Bazley's projection for a perturbed oscillator in two dimensions

(a) A particle in two dimensions has H = −∇² + V with V = V₀ + P, V₀ = r² and P = 4/(r² + 4) (ħ²/2m = 1). E₀ is its lowest energy with angular momentum ℓ = 2. Bound E₀ from below using only matrix elements of 1/P.
(b) As in (a), with ℓ = 3.

Bounds are rounded outwards (lower ones down, upper ones up). Gaps and percentages come from the rounded numbers as printed.

(a) Writing ψ = r²e^(2iθ)f(r) makes f a radial function in 6 dimensions, with ∇²f = f″ + 5f′/r and weight r⁵.

With V₀ alone the levels are eₙ = 4n + 6, so E₀ ≥ 6. As P > 0, Cauchy–Schwarz gives P ≥ Σ|φᵢ⟩(M⁻¹)ᵢⱼ⟨φⱼ| over the first few eigenfunctions, with Mᵢⱼ = (φᵢ, φⱼ/P). This leaves all other levels unmoved. Here 1/P = r²/4 + 1. In units of ‖φ₀‖², integrals are averages over e^(−r²), with ⟨rⁿ⁺²⟩/⟨rⁿ⟩ = (n + 6)/2.

Start with φ₀ = e^(−r²/2):
  M₀₀ = ⟨1 + r²/4⟩ = 1 + 3/4 = 7/4
The lowest level moves to 6 + 4/7, which is under e₁ = 10 and so bounds E₀.

Add φ₁ = (1 − r²/3)e^(−r²/2), of energy 10 and squared norm 1/3:
  M₀₁ = ⟨1 − r²/12 − r⁴/12⟩ = 1 − 1/4 − 1 = −1/4
  M₁₁ = ⟨1 − 5r²/12 − r⁴/18 + r⁶/36⟩ = 1 − 5/4 − 2/3 + 5/3 = 3/4
On this span the operator is diag(e) + M⁻¹diag(‖φ‖²) = [[33/5, 1/15], [1/5, 157/15]]. Its characteristic equation 15E² − 256E + 1036 = 0 has no root below 6.5965, which is under e₂ = 14 and so bounds E₀.

Add φ₂ = (1 − 2r²/3 + r⁴/12)e^(−r²/2), of energy 14 and squared norm 1/6:
  M₀₂ = ⟨1 − 5r²/12 − r⁴/12 + r⁶/48⟩ = 1 − 5/4 − 1 + 5/4 = 0
  M₁₂ = ⟨1 − 3r²/4 + r⁴/18 + 7r⁶/144 − r⁸/144⟩ = 1 − 9/4 + 2/3 + 35/12 − 5/2 = −1/6
  M₂₂ = ⟨1 − 13r²/12 + 5r⁴/18 + r⁶/24 − r⁸/48 + r¹⁰/576⟩ = 1 − 13/4 + 10/3 + 5/2 − 15/2 + 35/8 = 11/24
On this span the operator is diag(e) + M⁻¹diag(‖φ‖²) = [[997/151, 11/151, 2/151], [33/151, 1587/151, 14/151], [12/151, 28/151, 2174/151]]. Its characteristic equation 151E³ − 4758E² + 47676E − 150808 = 0 has no root below 6.59847, which is under e₃ = 18 and so bounds E₀.

Upper bound. Take f = (4 + r²)φ with φ = e^(−5r²/8), where the prefactor cancels the denominator of P. Averaging over the normalized φ², ⟨rⁿ⁺²⟩/⟨rⁿ⟩ = 2(n + 6)/5, so ⟨r²⟩ = 12/5, ⟨r⁴⟩ = 192/25 and ⟨r⁶⟩ = 768/25. Then
  norm = ⟨r⁴ + 8r² + 16⟩ = 192/25 + 96/5 + 16 = 1072/25
  kinetic = ⟨25r⁶/16 + 15r⁴/2 + 9r²⟩ = 48 + 288/5 + 108/5 = 636/5
  potential = ⟨r⁶ + 8r⁴ + 20r² + 16⟩ = 768/25 + 1536/25 + 48 + 16 = 3904/25
and E₀ ≤ (636/5 + 3904/25)/(1072/25) = 1771/268 < 6.60821.

So 6.59847 ≤ E₀ ≤ 6.60821, a gap of 1.6% of the shift that P causes (0.599). Numerically (uncertified) E₀ ≈ 6.598744. On the same scale the lower bounds 6.00000, 6.57142, 6.59650 and 6.59847 miss it by 100%, 4.6%, 0.37% and 0.046%, and the upper by 1.6%.

(b) Writing ψ = r³e^(3iθ)f(r) makes f a radial function in 8 dimensions, with ∇²f = f″ + 7f′/r and weight r⁷.

With V₀ alone the levels are eₙ = 4n + 8, so E₀ ≥ 8. Here 1/P = r²/4 + 1. In units of ‖φ₀‖², integrals are averages over e^(−r²), with ⟨rⁿ⁺²⟩/⟨rⁿ⟩ = (n + 8)/2.

Start with φ₀ = e^(−r²/2):
  M₀₀ = ⟨1 + r²/4⟩ = 1 + 1 = 2
The lowest level moves to 8 + 1/2 = 17/2, which is under e₁ = 12 and so bounds E₀.

Add φ₁ = (1 − r²/4)e^(−r²/2), of energy 12 and squared norm 1/4:
  M₀₁ = ⟨1 − r⁴/16⟩ = 1 − 5/4 = −1/4
  M₁₁ = ⟨1 − r²/4 − r⁴/16 + r⁶/64⟩ = 1 − 1 − 5/4 + 15/8 = 5/8
On this span the operator is diag(e) + M⁻¹diag(‖φ‖²) = [[162/19, 1/19], [4/19, 236/19]]. Its characteristic equation 19E² − 398E + 2012 = 0 has no root below 8.5234, which is under e₂ = 16 and so bounds E₀.

Add φ₂ = (1 − r²/2 + r⁴/20)e^(−r²/2), of energy 16 and squared norm 1/10:
  M₀₂ = ⟨1 − r²/4 − 3r⁴/40 + r⁶/80⟩ = 1 − 1 − 3/2 + 3/2 = 0
  M₁₂ = ⟨1 − r²/2 − r⁴/80 + r⁶/32 − r⁸/320⟩ = 1 − 2 − 1/4 + 15/4 − 21/8 = −1/8
  M₂₂ = ⟨1 − 3r²/4 + r⁴/10 + 3r⁶/80 − r⁸/100 + r¹⁰/1600⟩ = 1 − 3 + 2 + 9/2 − 42/5 + 21/5 = 3/10
On this span the operator is diag(e) + M⁻¹diag(‖φ‖²) = [[887/104, 3/52, 1/104], [3/13, 162/13, 1/13], [5/52, 5/26, 851/52]]. Its characteristic equation 104E³ − 3885E² + 46776E − 180856 = 0 has no root below 8.52537, which is under e₃ = 20 and so bounds E₀.

Upper bound. Take f = (4 + r²)φ with φ = e^(−3r²/5), where the prefactor cancels the denominator of P. Averaging over the normalized φ², ⟨rⁿ⁺²⟩/⟨rⁿ⟩ = 5(n + 8)/12, so ⟨r²⟩ = 10/3, ⟨r⁴⟩ = 125/9 and ⟨r⁶⟩ = 625/9. Then
  norm = ⟨r⁴ + 8r² + 16⟩ = 125/9 + 80/3 + 16 = 509/9
  kinetic = ⟨36r⁶/25 + 168r⁴/25 + 196r²/25⟩ = 100 + 280/3 + 392/15 = 3292/15
  potential = ⟨r⁶ + 8r⁴ + 20r² + 16⟩ = 625/9 + 1000/9 + 200/3 + 16 = 2369/9
and E₀ ≤ (3292/15 + 2369/9)/(509/9) = 21721/2545 < 8.53478.

So 8.52537 ≤ E₀ ≤ 8.53478, a gap of 1.8% of the shift that P causes (0.526). Numerically (uncertified) E₀ ≈ 8.525646. On the same scale the lower bounds 8.00000, 8.50000, 8.52340 and 8.52537 miss it by 100%, 4.9%, 0.43% and 0.052%, and the upper by 1.7%.